A particle in a floor plan of ten rectangles

· · A ·
B C D E
F G H I
· J · ·

The columns are 2, 1, 2 and 3 wide, and the rows, from the top, 1, 3, 1 and 1 high. Bound the lowest eigenvalue λ of the continuum −∇² in the lettered region, with ψ = 0 on its walls. Is the five-point finite-difference eigenvalue a bound here?

Bounds are rounded outwards (lower ones down, upper ones up). Gaps and percentages come from the printed bounds.

Enlarging the region lowers λ, so the enclosing 8×6 box gives λ ≥ π²(1/64 + 1/36) ≥ 0.4283. Rounding it into a disc of the same area 35 also lowers it (Faber–Krahn), so λ ≥ 2.4048²π/35 ≥ 0.5190. Along a wall-to-wall chord of length ℓ, the kinetic energy is at least π²/ℓ² per unit probability. Summed over the axis-parallel chords through a point, 1/ℓ² is 1/64 + 1/25 = 89/1600 in C, D, G and H; 1/64 + 1/16 = 5/64 in B, E, F and I; 1/25 + 1/4 = 29/100 in A; 1/25 + 1 = 26/25 in J. So λ ≥ 89π²/1600 ≥ 0.5489.

The inscribed 8×4 rectangle BCDEFGHI gives λ ≤ 5π²/64 ≤ 0.7711. A better trial state mixes the normalized ground states of two rectangles, each extended by zero: u₁ on BCDEFGHI (8×4, level 0.7711) and u₂ on ADH (2×5, level 2.863). Where they overlap, (∫uᵢuⱼ, ∫∇uᵢ·∇uⱼ) is (0.583, 0.321) for u₁u₂. These are rounded to the safe side, and ψ = 50u₁ + 3u₂ has ∫ψ² ≥ 2683.9 and ∫|∇ψ|² ≤ 2049.817, so λ ≤ 0.7638.

Hersch's method gives each shared edge its own number p, and adds p∫ψ² over that edge to the energy on one side and −p∫ψ² on the other, which changes nothing in total. Each rectangle then separates into intervals with these Robin coefficients at their ends (∞ at walls), and λ is at least the lowest rectangle's level. The table gives each interval's two coefficients and its ground state, with rounded constants and coordinates measured within the rectangle, and adds up the exact levels, each rounded down.

rectangle | x ends: ground state | y ends: ground state | level ≥
A | (∞, ∞): sin(πx/2) | (−1.53, ∞): sinh(1.33(1−y)) | 2.467 − 1.769 = 0.698
B | (∞, −0.43): sin(0.320x) | (0.69, ∞): sin(0.768(3−y)) | 0.102 + 0.589 = 0.691
C | (0.43, −0.24): sin(0.286x + 0.59) | (0.73, ∞): sin(0.775(3−y)) | 0.081 + 0.601 = 0.682
D | (0.24, 0.28): cos(0.489x − 0.46) | (0.75, 1.53): sin(0.668(3−y) + 0.41) | 0.238 + 0.445 = 0.683
E | (−0.28, ∞): sin(0.227(3−x)) | (0.83, ∞): sin(0.793(3−y)) | 0.051 + 0.628 = 0.679
F | (∞, −0.62): sinh(0.435x) | (∞, −0.69): sin(0.935y) | −0.189 + 0.874 = 0.685
G | (0.62, 0.11): cos(0.798x − 0.66) | (3.04, −0.73): sin(0.226y + 0.074) | 0.636 + 0.051 = 0.687
H | (−0.11, 0.1): cosh(0.127(2−x) + 1.1) | (∞, −0.75): sin(0.845y) | −0.017 + 0.713 = 0.696
I | (−0.1, ∞): sin(0.451(3−x)) | (∞, −0.83): sin(0.702y) | 0.203 + 0.492 = 0.695
J | (∞, ∞): sin(πx) | (∞, −3.04): sinh(3.03y) | 9.869 − 9.155 = 0.714

Hence λ ≥ 0.679, set by E. Subdividing tightens this. Each row below uses the optimal p on its grid for the lower bound, and Rayleigh–Ritz with piecewise biquadratic functions for the upper one. Graded parts grow as 1:3:5:… from both ends.

parts per side | numbers p | functions | lower | upper | gap/upper | time
1 | 12 | 25 | 0.684 | 0.725 | 5.7% | 5 ms
2 equal | 64 | 129 | 0.691 | 0.718 | 3.8% | 10 ms
4 equal | 288 | 577 | 0.701 | 0.715 | 2.0% | 20 ms
8 equal | 1216 | 2433 | 0.7076 | 0.7135 | 0.83% | 80 ms
8 graded | 1216 | 2433 | 0.7103 | 0.7129 | 0.36% | 80 ms
16 graded | 4992 | 9985 | 0.71202 | 0.71277 | 0.11% | 0.5 s

The certificate's 0.679 closes 79% of the gap between the chords' 0.5489 and the upper bound 0.71277.

On a box, the five-point Laplacian always underestimates λ. On this region it gives, in floating point:

spacing | inner points | eigenvalue | verdict
1/2 | 113 | 0.72130 | too high
1/3 | 274 | 0.71915 | too high
1/4 | 505 | 0.71761 | too high
1/6 | 1177 | 0.71588 | too high
1/8 | 2129 | 0.71499 | too high
1/12 | 4873 | 0.71412 | too high
1/16 | 8737 | 0.71371 | too high

So it is not a lower bound here.